A sum of squares for a periodic Anderson model on an infinite decorated chain of three sites per cell

The operator cᵢσ removes an electron of spin σ, with nᵢσ = c†ᵢσcᵢσ and nᵢ = nᵢ↑ + nᵢ↓. Summing over both spins, over sites 1, 2 and 3 and over the bonds 1–3, 2–3, 3–6, h = −Σ t(c†ᵢσcⱼσ + h.c.) + Σ U nᵢ↑nᵢ↓ + Σ ε nᵢ. The number of particles is free. H is the sum of h over all shifts of the site numbers by multiples of 3. Enclose the ground-state energy per cell, e₀, for
  (a) t = 1; U = 6 on site 3 and 0 elsewhere; ε = −5 on site 3 and 0 elsewhere
  (b) t = 1; U = 6 on site 3 and 0 elsewhere; ε = −4 on site 3 and 0 elsewhere

Bounds are rounded outwards (lower ones down, upper ones up). Percentages come from the rounded numbers as printed.

(a) The aim is to write the energy as a constant plus squares A†A, whose means cannot be negative. H is unchanged by complex conjugation, ↑ ↔ ↓ and shifts. Average the ground state over the group that these generate, and write ≃ between operators that then have equal means. Then h ≃ −10n₃↑ − 4c†₁↑c₃↑ − 4c†₂↑c₃↑ − 4c†₃↑c₆↑ + 6n₃↑n₃↓. Take
  A₁ = 4c₃↑ + 4c₄↑ + 4c₅↑ − 3c₆↑ − 6n₆↓c₆↑
    A₁†A₁ = 16n₃↑ + 16n₄↑ + 16n₅↑ + 9n₆↑ + 72n₆↑n₆↓ + (16c†₃↑c₄↑ + 16c†₃↑c₅↑ − 12c†₃↑c₆↑ + 16c†₄↑c₅↑ − 12c†₄↑c₆↑ − 12c†₅↑c₆↑ − 24n₆↓c†₃↑c₆↑ − 24n₆↓c†₄↑c₆↑ − 24n₆↓c†₅↑c₆↑ + h.c.) ≃ 16n₁↑ + 16n₂↑ + 25n₃↑ + 32c†₁↑c₂↑ − 24c†₁↑c₃↑ − 24c†₂↑c₃↑ + 32c†₃↑c₄↑ + 32c†₃↑c₅↑ − 24c†₃↑c₆↑ + 72n₃↑n₃↓ − 48n₃↑c†₁↓c₃↓ − 48n₃↑c†₂↓c₃↓ − 48n₆↑c†₃↓c₆↓
  A₂ = 4c†₃↑ + 4c†₄↑ + 4c†₅↑ + 15c†₆↑ − 6n₆↓c†₆↑
    A₂†A₂ = 273 − 16n₃↑ − 16n₄↑ − 16n₅↑ − 225n₆↑ − 144n₆↓ + 144n₆↑n₆↓ − (16c†₃↑c₄↑ + 16c†₃↑c₅↑ + 60c†₃↑c₆↑ + 16c†₄↑c₅↑ + 60c†₄↑c₆↑ + 60c†₅↑c₆↑ − 24n₆↓c†₃↑c₆↑ − 24n₆↓c†₄↑c₆↑ − 24n₆↓c†₅↑c₆↑ + h.c.) ≃ 273 − 16n₁↑ − 16n₂↑ − 385n₃↑ − 32c†₁↑c₂↑ − 120c†₁↑c₃↑ − 120c†₂↑c₃↑ − 32c†₃↑c₄↑ − 32c†₃↑c₅↑ − 120c†₃↑c₆↑ + 144n₃↑n₃↓ + 48n₃↑c†₁↓c₃↓ + 48n₃↑c†₂↓c₃↓ + 48n₆↑c†₃↓c₆↓
Let W = A₁†A₁ + A₂†A₂, and compare it with the energy term by term:
operator | coefficient in W | in 36h
c†₁↑c₃↑ | −24 − 120 = −144 | −144
c†₂↑c₃↑ | −24 − 120 = −144 | −144
c†₃↑c₆↑ | −24 − 120 = −144 | −144
n₃↑n₃↓ | 72 + 144 = 216 | 216
n₃↑ | 25 − 385 = −360 | −360
c†₃↑c₄↑ | 32 − 32 = 0 | 0
c†₃↑c₅↑ | 32 − 32 = 0 | 0
n₆↑c†₃↓c₆↓ | −48 + 48 = 0 | 0
n₁↑ | 16 − 16 = 0 | 0
c†₁↑c₂↑ | 32 − 32 = 0 | 0
n₃↑c†₁↓c₃↓ | −48 + 48 = 0 | 0
n₂↑ | 16 − 16 = 0 | 0
n₃↑c†₂↓c₃↓ | −48 + 48 = 0 | 0
1 | 273 | 0
So 36h ≃ W − 273. As ⟨W⟩ ≥ 0, e₀ ≥ −91/12 ≥ −7.5834.

For an upper bound, take the state (unnormalized; a ket lists its sites' occupations 0, ↑, ↓ or 2, and its own creation operators stand in the order of those sites, ↑ before ↓), repeated every three sites:
  |200⟩ + |↑↓0⟩ + 3|↑0↓⟩ − |↓↑0⟩ − 3|↓0↑⟩ + |020⟩ + 3|0↑↓⟩ − 3|0↓↑⟩ + 4|002⟩ on sites 1, 2 and 3, with ⟨c†₁↑c₃↑⟩ = ⟨c†₁↓c₃↓⟩ = ⟨c†₂↑c₃↑⟩ = ⟨c†₂↓c₃↓⟩ = 9/28, ⟨n₃↑n₃↓⟩ = 2/7, ⟨n₃↑⟩ = ⟨n₃↓⟩ = 17/28
The blocks are created one after another. Between two of them, hopping has mean 0, and densities are independent. This gives −8·(9/28) = −18/7 from the hopping, 6·(2/7) = 12/7 from the interaction and −10·(17/28) = −85/14 from the site terms. So ⟨h⟩ = −97/14 ≤ −6.9285.

Hence −7.5834 ≤ e₀ ≤ −6.9285, a gap of 25% of the energy that the trial state gains by hopping (2.571). A ring of 6 sites gives −7.434 (uncertified).

(b) Average as before. Then h ≃ −8n₃↑ − 4c†₁↑c₃↑ − 4c†₂↑c₃↑ − 4c†₃↑c₆↑ + 6n₃↑n₃↓. Take
  A₁ = 4c₃↑ + 4c₄↑ + 4c₅↑ − 3c₆↑ − 6n₆↓c₆↑
    A₁†A₁ = 16n₃↑ + 16n₄↑ + 16n₅↑ + 9n₆↑ + 72n₆↑n₆↓ + (16c†₃↑c₄↑ + 16c†₃↑c₅↑ − 12c†₃↑c₆↑ + 16c†₄↑c₅↑ − 12c†₄↑c₆↑ − 12c†₅↑c₆↑ − 24n₆↓c†₃↑c₆↑ − 24n₆↓c†₄↑c₆↑ − 24n₆↓c†₅↑c₆↑ + h.c.) ≃ 16n₁↑ + 16n₂↑ + 25n₃↑ + 32c†₁↑c₂↑ − 24c†₁↑c₃↑ − 24c†₂↑c₃↑ + 32c†₃↑c₄↑ + 32c†₃↑c₅↑ − 24c†₃↑c₆↑ + 72n₃↑n₃↓ − 48n₃↑c†₁↓c₃↓ − 48n₃↑c†₂↓c₃↓ − 48n₆↑c†₃↓c₆↓
  A₂ = 2c†₃↑ + 2c†₄↑ + 2c†₅↑ + 6c†₆↑ − 3n₆↓c†₆↑
    A₂†A₂ = 48 − 4n₃↑ − 4n₄↑ − 4n₅↑ − 36n₆↑ − 27n₆↓ + 27n₆↑n₆↓ − (4c†₃↑c₄↑ + 4c†₃↑c₅↑ + 12c†₃↑c₆↑ + 4c†₄↑c₅↑ + 12c†₄↑c₆↑ + 12c†₅↑c₆↑ − 6n₆↓c†₃↑c₆↑ − 6n₆↓c†₄↑c₆↑ − 6n₆↓c†₅↑c₆↑ + h.c.) ≃ 48 − 4n₁↑ − 4n₂↑ − 67n₃↑ − 8c†₁↑c₂↑ − 24c†₁↑c₃↑ − 24c†₂↑c₃↑ − 8c†₃↑c₄↑ − 8c†₃↑c₅↑ − 24c†₃↑c₆↑ + 27n₃↑n₃↓ + 12n₃↑c†₁↓c₃↓ + 12n₃↑c†₂↓c₃↓ + 12n₆↑c†₃↓c₆↓
Let W = A₁†A₁ + 4A₂†A₂:
operator | in W | in 30h
c†₁↑c₃↑ | −24 + 4·(−24) = −120 | −120
c†₂↑c₃↑ | −24 + 4·(−24) = −120 | −120
c†₃↑c₆↑ | −24 + 4·(−24) = −120 | −120
n₃↑n₃↓ | 72 + 4·27 = 180 | 180
n₃↑ | 25 + 4·(−67) = −243 | −240
c†₃↑c₄↑ | 32 + 4·(−8) = 0 | 0
c†₃↑c₅↑ | 32 + 4·(−8) = 0 | 0
n₆↑c†₃↓c₆↓ | −48 + 4·12 = 0 | 0
n₁↑ | 16 + 4·(−4) = 0 | 0
c†₁↑c₂↑ | 32 + 4·(−8) = 0 | 0
n₃↑c†₁↓c₃↓ | −48 + 4·12 = 0 | 0
n₂↑ | 16 + 4·(−4) = 0 | 0
n₃↑c†₂↓c₃↓ | −48 + 4·12 = 0 | 0
1 | 4·48 = 192 | 0
So 30h ≃ W − 192 + 3n₃↑. As ⟨W⟩ ≥ 0 and products of n's have means in [0, 1] and the other terms in [−½, ½], e₀ ≥ −32/5 = −6.4.

For an upper bound, take the state, repeated every three sites:
  |200⟩ + |↑↓0⟩ + 3|↑0↓⟩ − |↓↑0⟩ − 3|↓0↑⟩ + |020⟩ + 3|0↑↓⟩ − 3|0↓↑⟩ + 3|002⟩ on sites 1, 2 and 3, with ⟨c†₁↑c₃↑⟩ = ⟨c†₁↓c₃↓⟩ = ⟨c†₂↑c₃↑⟩ = ⟨c†₂↓c₃↓⟩ = 15/49, ⟨n₃↑n₃↓⟩ = 9/49, ⟨n₃↑⟩ = ⟨n₃↓⟩ = 27/49
This gives −8·(15/49) = −120/49 from the hopping, 6·(9/49) = 54/49 from the interaction and −8·(27/49) = −216/49 from the site terms. So ⟨h⟩ = −282/49 ≤ −5.7551.

Hence −6.4 ≤ e₀ ≤ −5.7551, a gap of 26% of the energy that the trial state gains by hopping (2.449). A ring of 6 sites gives −6.280.